Diffusion coefficient of a two-lane exclusion process

Each site of an infinite chain is a rung, with no particle (0), one in the upper (U) or lower (L) lane, or both (2). Strings of adjacent sites change at these rates:
U0 ⇌ 0U: 1 both ways
UL ⇌ 02: 1/2 both ways
20 ⇌ LU: 1/2 both ways
2L ⇌ L2: 1/4 both ways
L0 ⇌ 0L: 1 both ways
LU ⇌ 02: 1/2 both ways
20 ⇌ UL: 1/2 both ways
2U ⇌ U2: 1/4 both ways
U ⇌ L: 1/2 forward, 1 back
In equilibrium the sites are independent, and 0, U, L, 2 have probabilities 1/6, 1/3, 1/6, 1/3. Particles are conserved, so there is no gap: if nothing else is conserved, hydrodynamics predicts that a wave of small wave number k relaxes at the rate Dk². Bound the Green–Kubo coefficient D.

Bounds are rounded outwards (lower ones down, upper ones up). Percentages come from the printed bounds, and the one after “at least” is rounded down.

The density is 7/6, and the particle number's variance per site is χ = 17/36. By the Varadhan–Spohn formula, Dχ is the infimum of ΣPc(d + δG)². The sum is over the forward moves, of probability P, rate c and particle displacement d, and δG is the change in any weighted count G of local patterns. G = 0 gives Dχ ≤ (1/18) + (1/18)(1/2) + (1/18)(1/2) + (1/18)(1/4) + (1/36) + (1/18)(1/2) + (1/18)(1/2) + (1/9)(1/4) = 17/72, so D ≤ 1/2.

Upper bounds. Let N count a pattern, with * for any site. Scaling one count optimally removes b²/A, where b = ΣPc·d·δG and A = ΣPc·δG². For G = N(2U) − N(U2), the flux Pc splits by (d, δG), apart from (0, 0), as (0, −1): 1/27, (0, 1): 1/27, (1, −2): 1/108, (1, −1): 4/81, (1, 0): 13/108, (1, 1): 1/18, (1, 2): 1/648. The distinct gains from a pattern of up to 2 sites that contains no 0, alone or less its mirror image:
G | b | A | D ≤
N(U2) | 1/216 | 1/8 | 0.4997
N(L2) | 1/432 | 133/1296 | 0.4999
N(2U) − N(U2) | −1/108 | 2/9 | 0.4992
N(2L) − N(L2) | −1/216 | 233/1296 | 0.4998
Together, N(2U) − N(U2) and N(2L) − N(L2) have A = [[288,−158], [−158,233]]/1296 and b = (−1/108, −1/216). The weights −A⁻¹b = (0.0888, 0.0860) remove b·A⁻¹b, and give D ≤ 0.4975.

Lower bounds. Take other reversible rates a, of either sign, on the same moves, such that forward minus backward rates in a window equal h(window less its last site) − h(window less its first). Then ΣPa·δG = 0 for every G, and Cauchy–Schwarz gives Dχ ≥ (ΣPad)²/Σ(Pa²/c).
With each rule padded to 2 sites (an odd extra site goes on the right), take a = 8 for U0→0U, 5 for UL→02, 5 for 20→LU, 2 for 2L→L2, 8 for L0→0L, 5 for LU→02, 5 for 20→UL, 2 for 2U→U2, and otherwise 0. Then h = 8[U] + 8[L] + 10[2], where brackets test a pattern. So Dχ ≥ (19/9)²/(172/9), and D ≥ 361/731.

Optimizing over all patterns, or all such rates, within a window:
sites | independent choices of a | D ≥ | D ≤ | seconds
2 | 4 | 0.4941 | 0.49742 | <0.01
3 | 10 | 0.4941 | 0.49719 | 0.08
4 | 51 | 0.49687 | 0.49716 | 1
5 | 192 | 0.49699 | – | 3

So 0.49699 ≤ D ≤ 0.49716, a width of 0.034% of the upper bound. The uncorrelated estimate G = 0 is too high by at least 0.57%. With the same rates at other densities (a on 4 sites, G on 3):
density | bound from G = 0 | D ≥ | D ≤
31/110 | 0.8739 | 0.8729 | 0.8731
13/20 | 0.7106 | 0.7076 | 0.7081
45/28 | 0.3519 | 0.3507 | 0.3509
351/190 | 0.2861 | 0.2858 | 0.2860